Band bottom of a base-centred orthorhombic array of quantum dots with space group Cmcm

A particle in the infinite continuum has H = −∇²/(4π²) + V. The cell is spanned by perpendicular vectors of lengths 1, 1.25 and 1.5, with the extra translation (1/2, 1/2, 0). With centres in fractional coordinates, V = −0.3 in cubes of side 0.52 (parallel to the axes) centred at (0, 0.45, 1/4) and (0, 0.55, 3/4); and V = 0 elsewhere. Bound its least energy E₀.

Bounds are rounded outwards (lower ones down, upper ones up), and each term in a sum's upper bound is rounded up. Percentage widths come from the printed numbers.

The cubes fill f = 4×0.52³/1.875 ≈ 0.2999637 of the cell. So ⟨V⟩ ≈ −0.0899891, its variance is σ² ≈ 0.018899, and −0.3 ≤ E₀ ≤ −0.08998. Wave vectors are listed in the reciprocal basis, so exp(2πi G·r) is periodic for integers G = (h, j, l) with h + j even, and |G|² = h² + 0.64j² + (4/9)l². The ground state is periodic, and every wave but the constant has kinetic energy t = |G|² ≥ 4/9. Temple's bound is ⟨V⟩ − σ²/(4/9 − 0.3 − ⟨V⟩) ≥ −0.1707. Capping all those t at 4/9 lowers H to 4/9 + V minus 4/9 times the projector on the constant. So E is a lower bound if 4/9 + V − E is positive, with harmonic mean at least 4/9. At E = −0.14041 that mean is 1/(0.2999637/(4/9 − 0.15959) + 0.7000363/(4/9 + 0.14041)) ≈ 0.444448.

The Fourier coefficients are V(G) = V f F S, where F is the product of sin x/x at x = π × side × each Cartesian component of G, and S is the mean of exp(−2πi G·r) over the centres. Let w sum |V(G)|² over a set of equivalent G, so that by Parseval the w total σ². Among the first shells, it vanishes for (0, 0, 1) and (0, 0, 3). Off the constant, H ≥ t − 0.3, so by the Schur complement any E below 13/90 with Σ w/(t − 0.3 − E) ≤ ⟨V⟩ − E is a lower bound. Try E = −0.09864, with F and w calculated from unrounded values:

G | count | t | F | S | w | w/(t − 0.20136) ≤
(1, 1, 0) | 4 | 1.64 | 0.451 | −0.951 | 0.0059668 | 0.004148
(0, 0, 2) | 2 | 16/9 | 0.377 | −1 | 0.0023018 | 0.001461
(1, 1, 1) | 8 | 469/225 | 0.367 | −0.309 | 0.0008342 | 0.000443
(0, 2, 0) | 2 | 2.56 | 0.193 | 0.809 | 0.0003935 | 0.000167
(0, 2, 1) | 4 | 676/225 | 0.157 | 0.588 | 0.0002751 | 0.000099
(1, 1, 2) | 8 | 769/225 | 0.170 | 0.951 | 0.0016960 | 0.000528
(2, 0, 0) | 2 | 4 | −0.038 | 1 | 2.383×10⁻⁵ | 0.000007

The remaining 0.007408, or 39% of σ², has t ≥ 976/225 and adds at most 0.001791. The total, 0.008644, is under ⟨V⟩ − E ≥ 0.008650, so E₀ ≥ −0.09864, which beats −0.14041.

Now keep all waves below t = Λ, and write [g] for a function's matrix in them. Schur's bound subtracts ([V²] − [V]²)/(Λ − 0.3 − E) from [V]. Capping the kinetic energy at Λ replaces [V] by [1/(Λ + V − E)]⁻¹ − Λ + E, since a positive g is at least [1/g]⁻¹. Either way, E is a lower bound if t plus that matrix has no eigenvalue below E.

waves | Λ | Ritz (upper) | Schur | capped | width/(⟨V⟩ − E₀) | time
1 | 4/9 | −0.089 | −0.154 | −0.141 | 757% | 4 ms
17 | 2.56 | −0.0954 | −0.1000 | −0.0997 | 63% | 5 ms
43 | 5.64 | −0.0963 | −0.0978 | −0.0978 | 22% | 8 ms
157 | 11.4 | −0.09677 | −0.09716 | −0.09716 | 5.7% | 40 ms
399 | 21.9 | −0.09681 | −0.09699 | −0.09699 | 2.6% | 0.3 s
983 | 40.3 | −0.096854 | −0.096924 | −0.096923 | 1.0% | 2.6 s

So −0.096923 ≤ E₀ ≤ −0.096854. The table's percentages take ⟨V⟩ − E₀ as 0.0068649. From 157 waves on, the width falls about as Λ^−1.4. The Ritz state has kinetic energy 0.0072, and 35% of its weight in the cubes, which fill 30%.

Second-order perturbation theory has Σw/t ≈ 0.0036383 + 0.0012948 + 0.0004002 + 0.0001537 + 0.0000916 + 0.0004962 + 0.0000060, plus at most 0.001708. Its energy, in [−0.09778, −0.09606], isn't placed on either side of E₀ by these bounds.

At other strengths:

V scaled by | ⟨V⟩ | capped, one wave | E₀ from 399 waves
−1 | 0.08999 | 0.05828 | [0.08362, 0.08379]
0.25 | −0.02250 | −0.02533 | [−0.022920, −0.022909]
1 | −0.08999 | −0.14041 | [−0.09699, −0.09681]
4 | −0.35996 | −0.92796 | [−0.4844, −0.4814]